Heat-bath dynamics of a lattice gas with excluded distances

Each site of an infinite chain is empty (0) or holds a particle (1). There may be no pair of particles at distance 2. A configuration's weight has a factor 1/4 for each particle and 2 for each pair of particles at distance 1. At rate 1 each site is redrawn given all the others. Bound the generator's gap Δ in equilibrium.

All bounds are rounded outwards (lower ones down, upper ones up). The percentage width comes from the printed bounds, as does the percentage after “at least”, which is rounded down.

Minus the generator is H = Σhᵢ, with projectors hᵢ = 1 − (conditional average over site i). In each context, with a dot for that site, the odds of 0:1 are
4:1 in 00·00
2:1 in 00·10 01·00
Elsewhere its value is forced.
The moves connect all fillings of 3 or more sites, so only constants are invariant.

Path coupling gives Δ ≥ κ if a one-site difference between two copies always heals faster, by κ, than it spreads. It spreads to a neighbour at the difference of that neighbour's two flip rates. The worst contexts, one for each net rate:
context | healing rate | spreading rates at offsets −2,−1,1,2 | net
1000·0001 | 1 | 0, 2/15, 2/15, 0 | 11/15
0000·0011 | 1 | 1/5, 2/15, 0, 0 | 2/3
0000·0001 | 1 | 1/5, 2/15, 2/15, 0 | 8/15
0000·0000 | 1 | 1/5, 2/15, 2/15, 1/5 | 1/3
0001·0010 | 1 | 1/3, 2/15, 0, 1/3 | 1/5
So Δ ≥ 1/5. Taking each rate at its worst over all contexts, as Dobrushin does, leaves only 1 − 1/3 − 2/15 − 2/15 − 1/3 = 1/15.

H² is H plus anticommutators, and only nearby ones can be negative. They obey {hᵢ,hⱼ} ≥ −c(hᵢ + hⱼ), with c the largest canonical correlation below 1 between the two sites, given the rest. The leading cases at each distance, one for each nonzero value:
context | joint weights | c²
00··00 | [[8,2], [2,1]] | 4²/(10·3·10·3) = 4/225
00·0·00 | [[4,1], [1,0]] | 1²/(5·1·5·1) = 1/25
00·0·10 | [[4,2], [1,0]] | 2²/(6·1·5·2) = 1/15
00·1·00 | [[2,1], [1,0]] | 1²/(3·1·3·1) = 1/9
So c ≤ 2/15 and 1/3 at distances 1 and 2: H² ≥ (1 − 2Σc)H gives Δ ≥ 1/15.

The transfer matrix on 00, 01, 10, 11 is [[4,1,0,0], [0,0,4,2], [4,0,0,0], [0,0,4,0]]/4. From 8x⁴ − 8x³ − 2x − 1 = 0 its top eigenvalue is 1.232, with left vector (1, 0.2030, 0.2317, 0.08240) and right (1, 0.9268, 0.8119, 0.6592). Unrounded, these give P(000) = 0.568, P(001) = 0.131, P(010) = 0.094, P(011) = 0.038, P(100) = 0.131, P(110) = 0.038.

Upper bounds. A test function Σₓe^(ikx)uₓ gives Δ ≤ f/S, its Dirichlet form over its variance, per site. Below, [w] is 1 where the string w occurs and 0 elsewhere. For u = [0] at k = π/2, f sums probability × rate × |change|² over one direction of each move that contributes: (1→0)1 0.037967 × 2/3 × 1; 0(1→0)0 0.093528 × 4/5 × 1; 1(1→0) 0.037967 × 2/3 × 1. S is the Fourier sum of the covariances at all distances, and both come from unrounded values. The best few distinct bounds from each length of string, with k the best multiple of π/2 or π/3 for each u:
u | mean | covariance at distance 0, 1, … | k | S | f | Δ ≤
[0] | 0.831 | 0.141, 0.00925, −0.0287 | π/2 | 0.2121 | 0.1254 | 0.592
[00] | 0.699 | 0.210, 0.0789, −0.0279 | π/2 | 0.277 | 0.200 | 0.723
[01] | 0.131 | 0.114, −0.0173, −0.0173 | π/2 | 0.1591 | 0.1254 | 0.789
[000] | 0.568 | 0.245, 0.139, 0.0520 | π/3 | 0.392 | 0.350 | 0.893
[001] | 0.131 | 0.114, −0.0173, −0.0173 | π/2 | 0.1591 | 0.1254 | 0.789
[0001] | 0.107 | 0.0954, −0.0114, −0.0114, −0.0114 | π/2 | 0.1182 | 0.1254 | 1.07
Optimizing u on 3, 4, 5, 7, 9 sites (2, 3, 6, 15, 40 parameters, 0.09 s) gives Δ ≤ 0.5810, 0.5803, 0.57549, 0.57543, 0.57543 at k = 11π/24.

Lower bounds. Let εₘ be the least nonzero level of m consecutive terms with the worst fixed boundary. Terms more than 2 apart commute, so their products are ≥ 0, and ‖h‖ ≤ 1. Squaring the block and adding its translates, as Knabe did, then gives Δ ≥ (mεₘ − 2²)/(m − 2). Gosset and Mozgunov's weights j(m + 1 − j) on the terms give (275/252)(ε₉ − 123/275) at m = 9. A semidefinite program also finds a γ for which H² − γH splits into positive m-term pieces and positive distant products, so Δ ≥ γ.
m | largest matrix | εₘ ≥ | that boundary | Knabe | Gosset–Mozgunov | unknowns in the program | γ | seconds
3 | 6 | 2/3 | 01…10 | none | none | 12 | 0.475 | 0.06
4 | 9 | 0.6961 | 00…00 | none | none | 43 | 0.490 | 0.1
5 | 15 | 0.6658 | 00…10 | none | none | 130 | 0.565 | 0.1
6 | 25 | 0.6461 | 00…00 | none | none | 371 | 0.5704 | 0.2
7 | 40 | 0.6345 | 01…10 | 0.0883 | none | 1020 | 0.57450 | 0.6
8 | 64 | 0.6239 | 00…00 | 0.1652 | 0.103 | 2754 | 0.57499 | 6
9 | 104 | 0.6228 | 00…10 | 0.229 | 0.191 | 7344 | 0.57503 | 61

So 0.57503 ≤ Δ ≤ 0.57543, a width of 0.070% of the upper bound. The level ε₉ exceeds Δ by at least 8.2%.